Certified correlations of the spin-(½, 1) XY chain

Each cell n ∈ ℤ has spins aₙ and bₙ of lengths ½ and 1 (ħ = 1), and

H = Σₙ [−aˣₙbˣₙ − bˣₙaˣₙ₊₁ − 0.75 (aʸₙbʸₙ + bʸₙaʸₙ₊₁)].

Bound the mean of O = aˣₙaˣₙ₊₁, averaged over n, in every ground state, and then other correlations.

Bounds, including those on probabilities, are rounded outwards (lower ones down, upper ones up). Widths and probabilities come from the printed bounds.

The spectrum of O runs from −0.25 to 0.25. A matrix-product state of bond dimension χ = 32 has energy at most U = −1.0774 per cell. A ground state of H is a trial state for H + tΣₙO, so if that operator's energy is at least L(t), then t⟨O⟩ ≥ L(t) − U.

For t = 0.25, that operator is the sum of the translates of

K = −0.1 aˣ₁bˣ₁ − 0.7 aˣ₂bˣ₂ − 0.2 aˣ₃bˣ₃ − 0.6 bˣ₁aˣ₂ − 0.4 bˣ₂aˣ₃ − 0.1 aʸ₁bʸ₁ − 0.45 aʸ₂bʸ₂ − 0.2 aʸ₃bʸ₃ − 0.45 bʸ₁aʸ₂ − 0.3 bʸ₂aʸ₃ + 0.15 aˣ₁aˣ₂ + 0.1 aˣ₂aˣ₃.

The sectors of K begin at −1.0341 for even parity under Π(−1)^(s − m) and −1.0341 for odd. So ⟨O⟩ ≥ (−1.035 + 1.0774)/0.25 ≥ 0.169.

For t = −0.5, take

K = 0.03 aˣ₁bˣ₁ − 0.91 aˣ₂bˣ₂ − 0.12 aˣ₃bˣ₃ − 0.77 bˣ₁aˣ₂ − 0.23 bˣ₂aˣ₃ − 0.12 aʸ₁bʸ₁ − 0.48 aʸ₂bʸ₂ − 0.15 aʸ₃bʸ₃ − 0.48 bʸ₁aʸ₂ − 0.27 bʸ₂aʸ₃ − 0.09 aˣ₁aˣ₂ − 0.41 aˣ₂aˣ₃.

The sectors of K begin at −1.1883 for even parity and −1.1883 for odd. So ⟨O⟩ ≤ (−1.189 + 1.0774)/(−0.5) ≤ 0.224.

Averaged over translations, any state's density matrix on the consecutive sites a₁, b₁, a₂, b₂, a₃, b₃ (written a₁…b₃) has equal marginals on its first and last four spins. Minimizing the energy over all such matrices, at round values of t picked with hindsight from the optimization below, gives:

t | L(t) | ⟨O⟩
−1 | −1.301 | ≤ 0.224
−0.5 | −1.187 | ≤ 0.220
−0.2 | −1.1216 | ≤ 0.221
0.1 | −1.0603 | ≥ 0.171
0.2 | −1.0411 | ≥ 0.181
0.5 | −0.990 | ≥ 0.174

With t optimized for each side, and shown rounded, the interval closes as follows. Each row rests on separate certificates, which are not printed. Widths are fractions of the operator's spectral range.

best cluster tried of each length, by L(0) | L(0) | best t (lower, upper) | ⟨O⟩ | width | time
a₁…b₂ | −1.103 | 0.68, −1.55 | 0.122 to 0.233 | 22% | 0.06 s
b₁…b₃ | −1.0850 | 0.397, −0.68 | 0.162 to 0.224 | 12% | 0.2 s
a₁…b₃ | −1.0802 | 0.25, −0.37 | 0.182 to 0.219 | 7.4% | 0.8 s

Without any U, a₁…b₃ allows −0.25 to 0.25; with U = −0.99999 (χ = 1), 0.066 to 0.25; with U = −1.0765 (χ = 2), 0.179 to 0.221.

The same method bounds other means. The last two columns, from the density matrix that gives L(0) and from the trial state, are uncertified.

operator | spectral range | proved on a₁…b₃ | width | at L(0) | trial state
aˣₙbˣₙ | 1 | 0.413 to 0.465 | 5.2% | 0.442 | 0.452
aʸₙbʸₙ | 1 | 0.094 to 0.168 | 7.4% | 0.129 | 0.115
(bᶻₙ)² | 1 | 0.433 to 0.509 | 7.6% | 0.470 | 0.480
aᶻₙbᶻₙ | 1 | −0.118 to −0.069 | 4.9% | −0.094 | −0.092
aˣₙaˣₙ₊₁ | 0.5 | 0.182 to 0.219 | 7.4% | 0.202 | 0.208
aᶻₙaᶻₙ₊₁ | 0.5 | −0.013 to 0.013 | 5.2% | 0.00004 | −0.00002
aʸₙaʸₙ₊₁ | 0.5 | 0.013 to 0.051 | 7.6% | 0.031 | 0.023
bˣₙbˣₙ₊₁ | 2 | 0.806 to 0.924 | 5.9% | 0.874 | 0.897
bᶻₙbᶻₙ₊₁ | 2 | −0.079 to −0.001 | 3.9% | −0.043 | −0.024

These averages over n have consequences. The spin bₙ has z component 0 with mean probability 49.1 to 56.7%. The sign of ⟨aᶻₙaᶻₙ₊₁⟩ stays open.